A Delsarte–Yudin test of orthogonal simplices with 6, 6 and 6 vertices as a ground state of 1/(r² + 2) on S¹⁴

N = 18 classical particles lie on the unit sphere in ℝ¹⁵, and r is the chord between two. The energy E sums 1/(r² + 2) over all 153 pairs, and E₀ is its minimum. The candidate is the vertices of regular simplices of 6, 6 and 6 points, centred at 0 in mutually orthogonal subspaces.

Bounds are rounded outwards (lower ones down, upper ones up). Unlike other decimals, differences from a bound (also as percentages) use its printed value.

The simplices contain 45 pairs with inner product −1/5, and the other 108 pairs are orthogonal.

With t = x·y = 1 − r²/2, a pair has f(t) = 1/(4 − 2t). The zonal polynomials of S¹⁴ are P₁ = t, P₂ = (15t² − 1)/14, P₃ = (17t³ − 3t)/14, … Decimals are calculated from unrounded values, and then rounded.
t | partners n | f | P₂ | P₃
−1/5 | 5 | 5/22 | −1/35 | 29/875
0 | 12 | 1/4 | −1/14 | 0
So E/N = ½ Σ n f = 91/44. The candidate's structure factors S_k = 1 + Σ n P_k are S₁ = 0, S₂ = 0, S₃ = 204/175, so it's a 2-design. Any configuration's S_k are sums of squares, and for h = Σ c_k P_k,
2E/N = 18c₀ − h(1) + Σ n (f − h) + Σ_(k≥1) c_k S_k.
A bound needs h ≤ f and c₁, c₂, … ≥ 0.

Interpolating f at its own −1/5, −1/5, 0, 0 gives Newton coefficients 5/22, 25/242, 25/484, 25/968, and h = 123/484 + (533/4114) P₁ + (7/121) P₂ + (175/8228) P₃. It proves E₀/N ≥ 2.05578, and misses the candidate by (c₃S₃)/2 ≈ 0.0124.

In an ideal 2-design, the 17 partners would have Σt = −1, Σt² = 1/5. Radau quadrature puts them at −1 and the root of 20t + 1, with weights 0.16, 16.84. The divided differences of f at −1, −1/20, −1/20 are
order 0: 1/6, 10/41, 10/41
order 1: 10/123, 200/1681
order 2: 200/5043
Newton's products expand as
t + 1 = 1 + P₁
(t + 1)(t + 1/20) = 7/60 + (21/20) P₁ + (14/15) P₂
So h = 7643/30258 + (620/5043) P₁ + (560/15129) P₂. The slack f − h = (200/5043)(t + 1)(t + 1/20)²/(2 − t) is nonnegative on [−1, 1). Hence E₀/N ≥ (18c₀ − h(1))/2 = (18 × 7643/30258 − 1387/3362)/2, and
2.06707 ≤ E₀/N ≤ 2.06819.

These bounds differ by 0.00112, which is 1.2% of the 0.0939 saved over random positions. Of the slack, 73.2% comes from t = −1/5 and 26.8% from t = 0. The best of 100 numerical descents has the candidate's energy, to 0.01% of the gap, so its optimality is left open here.

Lower degrees give 2.0642 (degree 1, contacts at −0.059).